Contact forces on a line: energy bounds for ABCD with masses 3 : 2 : 4 : 2

Particles on a continuous line, at zero total momentum, have H = Σpᵢ²/2mᵢ − Σgᵢⱼ δ(xᵢ − xⱼ), with ħ = 1, masses m_A = 3, m_B = 2, m_C = 4 and m_D = 2, and couplings g_AB = 3, g_AC = 0, g_AD = 0, g_BC = 0, g_BD = 2 and g_CD = 3. Bound the bottom E of the spectrum of ABCD, and test its stability.

Bounds given as decimals are rounded outwards (lower ones down, upper ones up), and decimal values of ε down. Percentages come from the printed numbers.

Pairs. If the kinetic energy is shared out as Σaᵢⱼpᵢⱼ², with pᵢⱼ conjugate to xᵢ − xⱼ, each attractive pair contributes at least −g²/4a. With μ the reduced mass, the naive a = 1/(6μ) drops the pairs' overall motion, and Hall and Post's a = (mᵢ + mⱼ)/(2μΣm) does not. Their optimized version also mixes spectators' momenta into each pᵢⱼ (particles are numbered alphabetically). Percentages are gaps to the best upper bound, relative to its size.
The attractive pairs AB, BD and CD get a = (5/36, 1/6, 1/8) and E ≥ −81/5 − 6 − 18 = −201/5 (181%), or a = (25/132, 2/11, 9/44) and E ≥ −297/25 − 11/2 − 11 = −1419/50 (98%). With p₁₂ = (p₁ − p₂)/2 − (21/452)p₃ − (8/113)p₄, p₂₄ = (p₂ − p₄)/2 + (95/384)p₁ − (17/64)p₃ and p₃₄ = (p₃ − p₄)/2 + (7/368)p₁ − (1/92)p₂, the shares can be a = (0.3943, 0.3415, 0.3559), rounded down, and E ≥ −14.96 (4.5%).

Orderings. Cut space into the orderings of the particles, and split each contact's g into shares y and y′ for the two orderings that meet there. In one ordering, give the particles numbers u that step up by y from left to right. Completing the squares |∂ᵢΨ + 2mᵢuᵢΨ|², with Σmu shifted to 0, absorbs those shares and leaves the energy ε = −2[Σmu² − (Σmu)²/Σm], so E ≥ min ε. One choice is y = g/2. Another is Barta's, 2mᵢuᵢ = −∂ᵢ ln ψ for ψ = exp(−Σκᵢⱼ|xᵢ − xⱼ|) with κ = μg, and then ε is ψ's local energy. Mirror images are counted together.
Here κ = 18/5 (AB), 0 (AC), 0 (AD), 0 (BC), 2 (BD) and 4 (CD).
ordering | ε for y = g/2 | 2mu from ψ | its ε
ABCD | −243/11 | −18/5, 8/5, −4, 6 | −69/5
ABDC | −630/11 | −18/5, 8/5, −2, 4 | −29/5
ACBD | −36/11 | −18/5, −4, 8/5, 6 | −69/5
ACDB | −246/11 | −18/5, −4, 2, 28/5 | −13
ADBC | −60/11 | −18/5, −6, 28/5, 4 | −21
ADCB | −135/11 | −18/5, −6, 4, 28/5 | −21
BACD | −18 | −28/5, 18/5, −4, 6 | −21
BADC | −279/11 | −28/5, 18/5, −2, 4 | −13
BCAD | 0 | −28/5, −4, 18/5, 6 | −21
BDAC | −36/11 | −28/5, −2, 18/5, 4 | −13
CABD | −246/11 | −4, −18/5, 8/5, 6 | −69/5
CBAD | −135/11 | −4, −28/5, 18/5, 6 | −21
Halving is limited by ABDC, where u = (0, 3/2, 5/2, 4) and E ≥ −2[81 − 24²/11] = −630/11 (300%). Barta's choice is limited by ADBC, and gives E ≥ −21 (47%).

Best shares. Maximizing min ε, with y + y′ ≥ g at each contact, is a convex problem, whose solution is rounded here. The last column compares its multipliers with the orderings' probabilities in the best one-term trial state, each rounded so that they add up to 1.
ordering | y | ε | probability
ABCD | 1.33, −0.79, 1.79 | −14.79 | 0.137 / 0.146
ABDC | 1.2, −0.36, 1.21 | −14.79 | 0.108 / 0.163
ACBD | 0.18, 0.79, 1.26 | −14.70 | 0.059 / 0.060
ACDB | 0.02, 1.26, 0.74 | −14.77 | 0.066 / 0.063
ADBC | −0.67, 2.36, −0.68 | −14.66 | 0.083 / 0.057
ADCB | −0.82, 1.74, 0.68 | −14.71 | 0.068 / 0.054
BACD | 1.67, −0.84, 1.65 | −14.74 | 0.146 / 0.123
BADC | 1.8, −1.01, 1.35 | −14.67 | 0.127 / 0.137
BCAD | 0.81, 0.84, 0.82 | −14.65 | 0.038 / 0.043
BDAC | 1.1, 1.01, −0.02 | −14.63 | 0.054 / 0.056
CABD | −0.18, 1.25, 0.9 | −14.72 | 0.057 / 0.053
CBAD | −0.81, 1.75, 0.67 | −14.75 | 0.057 / 0.045
So E ≥ −14.79, and with six decimals in y, E ≥ −14.72 (2.8%, 0.1 s).

Upper bounds. The state exp(−Σ c × gap between neighbours) is continuous if each rate c depends only on the two groups that the gap separates, and an ordering then has weight Π1/c, as does its mirror image.
Barta's ψ has c = 18/5 (A|BCD), 28/5 (B|ACD), 4 (C|ABD), 6 (D|ABC), 2 (AB|CD), 38/5 (AC|BD) and 48/5 (AD|BC), and the weighted mean of its ε gives E ≤ −67/5. Rates (4.6, 5.5, 5.2, 5.8, 3.3, 8.1, 9.4) give −14.12, and a sum of six such terms gives −14.32 (6.6 s).

Result. The same method bounds the fragments, whose energies are the break-up thresholds. For the whole cluster, −14.72 ≤ E ≤ −14.32. The thresholds obey E(CD) + E(AB) ≥ −11.40, E(BCD) ≥ −8.64, E(ABD) ≥ −7.94 and E(ACD) ≥ −6.01, and the rest are no lower than the last, so ABCD is stable by at least 2.9.